13 repelling beads joined by 12 springs into a star with arms of 3, 3, 3 and 3 springs

Classical beads a to m move in three dimensions. Each of the springs ab, bc, cd, de, dh, dk, ef, fg, hi, ij, kl, lm has the energy r²/2, and each of the 78 pairs of beads adds 1/r³, r being their distance. Springs can cross. Enclose the lowest energy E₀.

Bounds are rounded outwards (lower ones down, upper ones up), the best c down, and energies in other dimensions up. Gaps come from the printed bounds.

For any w > 0, 1/r³ ≥ m(w) − wr²/2 with m = (5/2)(w/3)^(3/5), and equality at w = 3/r⁵. Giving each pair a weight w leaves Σ m(w) plus a quadratic form in the positions, with the matrix Ω = L − L(w), where L is the springs' graph Laplacian and L(w) that of the weights. So Ω ⪰ 0 proves E₀ ≥ Σ m(w).

Equal weights. The degrees are 1, 2, 2, 4, 2, 2, 1, 2, 2, 1, 2, 2, 1, and det(λ − L) = λ(λ³ − 5λ² + 6λ − 1)³(λ³ − 9λ² + 22λ − 13). Its lowest nonzero root, 0.1981, must cover the eigenvalue 13w of L(w), so w = 0.01523 (rounded down) and E₀ ≥ 8.19.

Paths. There are 12, 14, 16, 18, 12, 6 pairs at graph distances D = 1, 2, 3, 4, 5, 6. Try w = c/D⁵. By Cauchy–Schwarz a pair's r² is at most D times the sum of r² along a shortest path, so it loads each spring there by c/D⁴, shared equally among such paths. The loads, divided by c, are
cd de dh dk: 1 + 4/16 + 7/81 + 9/256 + 6/625 + 3/1296 = 1.3835
bc ef hi kl: 1 + 2/16 + 4/81 + 6/256 + 6/625 + 3/1296 = 1.2097
ab fg ij lm: 1 + 1/16 + 1/81 + 3/256 + 3/625 + 3/1296 = 1.0937
Loads up to 1 keep Ω ⪰ 0, so c ≈ 0.7228. The unrounded c gives m ≈ 1.0643, 0.1330, 0.0394, 0.0166, 0.0085, 0.0049 and E₀ ≥ 15.69. Testing Ω directly allows c = 0.8076, for 16.77.

Free weights. E is convex in the Gram matrix of the beads, so its minimum in 12 dimensions is easy to find, and its unrounded distances give the best w, here rounded down.
pairs | D | r | w | m
ab fg ij lm | 1 | 1.269 | 0.91 | 1.222059
bc ef hi kl | 1 | 1.303 | 0.799 | 1.130304
cd de dh dk | 1 | 1.376 | 0.608 | 0.959421
ac eg hj km | 2 | 2.572 | 0.0266 | 0.146756
bd df di dl | 2 | 2.679 | 0.0217 | 0.129880
ce ch ck eh ek hk | 2 | 2.247 | 0.0523 | 0.220175
ad dg dj dm | 3 | 3.948 | 0.00312 | 0.040566
be bh bk cf ci cl ei el fh fk hl ik | 3 | 3.395 | 0.00665 | 0.063879
ae ah ak cg cj cm ej em gh gk hm jk | 4 | 4.594 | 0.00146 | 0.025720
bf bi bl fi fl il | 4 | 4.374 | 0.00187 | 0.029838
af ai al bg bj bm fj fm gi gl im jl | 5 | 5.460 | 0.000618 | 0.015355
ag aj am gj gm jm | 6 | 6.447 | 0.000269 | 0.009322
Ω has the diagonal 0.053, 0.242, 0.385, 1.469, 0.385, 0.242, 0.053, 0.385, 0.242, 0.053, 0.385, 0.242, 0.053, and exact elimination finds only the positive pivots 0.05, 0.09, 0.101, 0.266, 0.240, 0.103, 0.0005, 0.192, 0.1, 0.0004, 0.05, 0.003. So E₀ ≥ 17.3314. Weights of 14 digits (0.02 s) give 17.339072, and with the best of 150 descents in 3D,
17.339072 ≤ E₀ ≤ 17.339073.

Relative to the upper bound, the gap is 53% with equal weights, 9.5% with paths, 3.3% with the best c and under 0.0001% with free weights. The relaxed optimum spans 3 dimensions (numerically), with Σx² = 32.9, 32.9, 32.9 along its principal axes. The best energies found in 1D (50.5749) and in 2D (17.5378) obey the same bound.